Two strictly correlated electrons in a row of two model atoms

On a continuous line, the density ρ is a sum of normalized peaks, with weights 1 for exp(−2|x|) and 1 for exp(−|x − 5|). Pairs at distance d repel with w = 1/(d + 1). V is the least mean repulsion of any plan, a joint distribution of the two positions with density ρ.

Bounds on the repulsion are rounded outwards (lower ones down, upper ones up). Gaps come from the printed numbers.

Let N(x) be the mean number to the left of x. For falling, convex w, Seidl's plan is optimal (Colombo, De Pascale and Di Marino): draw t uniformly from (0, 1), and put the electrons where N(x) = t and t + 1. It keeps the count in every interval as steady as whole numbers allow. Here the electrons' territories meet at x = 1.67.

To bound its energy, cut t into K equal slices. Since w is convex, a pair's mean repulsion in a slice is at least w at its mean distance (Jensen), and at most the chord of w there, drawn across all distances that the positions' ranges allow (w at the least, if they are unbounded). For K = 5, with the chords from unrounded positions:
t | ranges of the positions | mean positions | repulsion ≥ | ≤
0 to 0.2 | −∞ to −0.46, 1.67 to 4.08 | −0.97, 3.22 | 0.192 | 0.320
0.2 to 0.4 | −0.46 to −0.12, 4.08 to 4.78 | −0.27, 4.47 | 0.174 | 0.176
0.4 to 0.6 | −0.12 to 0.11, 4.78 to 5.22 | 0.00, 5.00 | 0.166 | 0.168
0.6 to 0.8 | 0.11 to 0.45, 5.22 to 5.92 | 0.26, 5.53 | 0.159 | 0.161
0.8 to 1 | 0.45 to 1.67, 5.92 to ∞ | 0.85, 6.92 | 0.141 | 0.191

Averaging over the slices, with the last upper bound standing for V in gap/V:
K | V ≥ | V ≤ | gap/V | time
1 | 0.165 | 1.000 | 499% | <0.01 s
2 | 0.166 | 0.303 | 82% | <0.01 s
5 | 0.1664 | 0.2032 | 22% | 0.01 s
20 | 0.1671 | 0.1716 | 2.7% | 0.03 s
100 | 0.16724 | 0.16768 | 0.26% | 0.1 s
500 | 0.167268 | 0.167325 | 0.034% | 0.8 s

The dual certificate is the Kantorovich potential u, whose slope at x is the leftward force from the other electron when one is at x. With u(−∞) = 0, uncertified and from unrounded positions:
x | ρ | N(x) | the other | u′ | u
−1 | 0.14 | 0.069 | 3.0 | 0.039 | 0.256
0 | 1.0 | 0.503 | 5.0 | 0.028 | 0.289
1 | 0.14 | 0.941 | 7.1 | 0.020 | 0.313
2 | 0.043 | 1.016 | −1.7 | −0.044 | 0.310
3 | 0.070 | 1.066 | −1.0 | −0.040 | 0.267
4 | 0.18 | 1.184 | −0.5 | −0.033 | 0.231
5 | 0.50 | 1.500 | 0.0 | −0.028 | 0.201
6 | 0.18 | 1.816 | 0.5 | −0.024 | 0.175
7 | 0.068 | 1.932 | 0.9 | −0.020 | 0.153
8 | 0.025 | 1.975 | 1.3 | −0.017 | 0.135

Moving the peaks, with their shapes fixed (K = 200):
centres | V ≥ | V ≤
0, 2.5 | 0.27142 | 0.27169
0, 3.75 | 0.20886 | 0.20908
0, 7.5 | 0.11831 | 0.11848
0, 10 | 0.09127 | 0.09149